He⁺ in a hard sphere with a cubic field

In atomic units and without spin, H = ½p² − 2/r − 0.03(x⁴ + y⁴ + z⁴ − 3x²y² − 3y²z² − 3z²x²) in the continuum ball r < 3, with ψ = 0 at its wall. Enclose E, the lowest level with L_z ≡ 0 mod 4, even parity in y and even parity in z. Levels are counted within that sector.

Bounds are rounded outwards (lower ones and floors down, upper ones up). Gaps come from the printed numbers.

Split off U = −0.03(x⁴ + y⁴ + z⁴ − 3x²y² − 3y²z² − 3z²x²), which is at least −2.43 in the ball. The rest separates, and local energies bound its first levels:
level | orbital (m) | at least | with U = −2.43
1 | 1s | −1.998 | −4.428
2 | 2s | 0.050 | −2.380
3 | 3d (0) | 0.721 | −1.709
4 | 3s | 2.526 | 0.096

Try f = (3 − r)Y(0, 0), where Y(ℓ, m) are normalized spherical harmonics with Condon–Shortley signs, taken real and going as cos mφ.
  (x⁴ + y⁴ + z⁴ − 3x²y² − 3y²z² − 3z²x²)Y(0, 0) = r⁴[(√35/21)Y(4, 4) + (1/3)Y(4, 0)], and ⟨r⁴⟩ = 135/14.
With ⟨½p²⟩ = 5/9 and ⟨1/r⟩ = 5/6, E ≤ 5/9 − 5/3 ≤ −1.111, and the variance is 1.397. Temple's bound E ≥ ⟨H⟩ − variance/(ρ − ⟨H⟩) needs a floor ρ under level 2 but above ⟨H⟩, and −2.380 is too low.

To raise it, replace U by sU − 2.43(1 − s), so that every level rises with s. A floor ρ for one level then stays valid at larger s. There, each negative root of (H − ρ)v = μ(H − ρ)²v in a basis gives a floor ρ + 1/μ for one of the levels below (Lehmann). With 100 polynomials, and each s chosen beforehand from their Ritz values:
s | floor used | new floors, from level 1 | seconds, given the matrices
0.75 | 0.096 for level 4 | −2.605, −0.569, −0.002 | 0.007
0.95 | −0.002 for level 3 | −2.120, −0.091 | 0.006
With ρ = −0.091 as the floor for level 2, the single function f gives about −1.1111 − 1.397/1.020, so E ≥ −2.5.

Lehmann's lower bound is Temple's for the best mixture. Here it and Ritz's upper bound use polynomials in r, x, y and z that vanish at the wall, and Δ ≈ 2.03 is the distance to level 2.
degree | functions | Lehmann from −0.091 | Ritz | gap/Δ | seconds, given the matrices
1 | 1 | −2.5 | −1.1 | 0.69 | 0.004
2 | 2 | −2.46 | −1.59 | 0.43 | 0.004
3 | 4 | −2.46 | −1.88 | 0.29 | 0.005
4 | 6 | −2.24 | −1.97 | 0.13 | 0.004
5 | 10 | −2.029 | −1.995 | 0.017 | 0.005
7 | 20 | −1.99773 | −1.99756 | 8.4e-5 | 0.005
9 | 35 | −1.9975692 | −1.9975672 | 9.9e-7 | 0.005
The first floor, −2.380, is below E itself.

The best function has ⟨x⁴ + y⁴ + z⁴ − 3x²y² − 3y²z² − 3z²x²⟩ ≈ 0.0315 (f has 0), and its largest weights are 0.99989 on Y(0, 0), 5.9e-5 on Y(4, 0) and 4.2e-5 on Y(4, 4) (uncertified).

Scaling the applied field:
factor | steps in s | level 2's floor before | after | lower | upper
0.1 | 1 | −0.193 | 0.050 | −1.99712 | −1.99711
0.3 | 1 | −0.679 | −0.060 | −1.99715 | −1.99714
0.7 | 1 | −1.651 | 0.040 | −1.99734 | −1.99732
1 | 2 | −2.380 | −0.091 | −1.99757 | −1.99756
1.3 | 4 | −3.109 | 0.011 | −1.99790 | −1.99789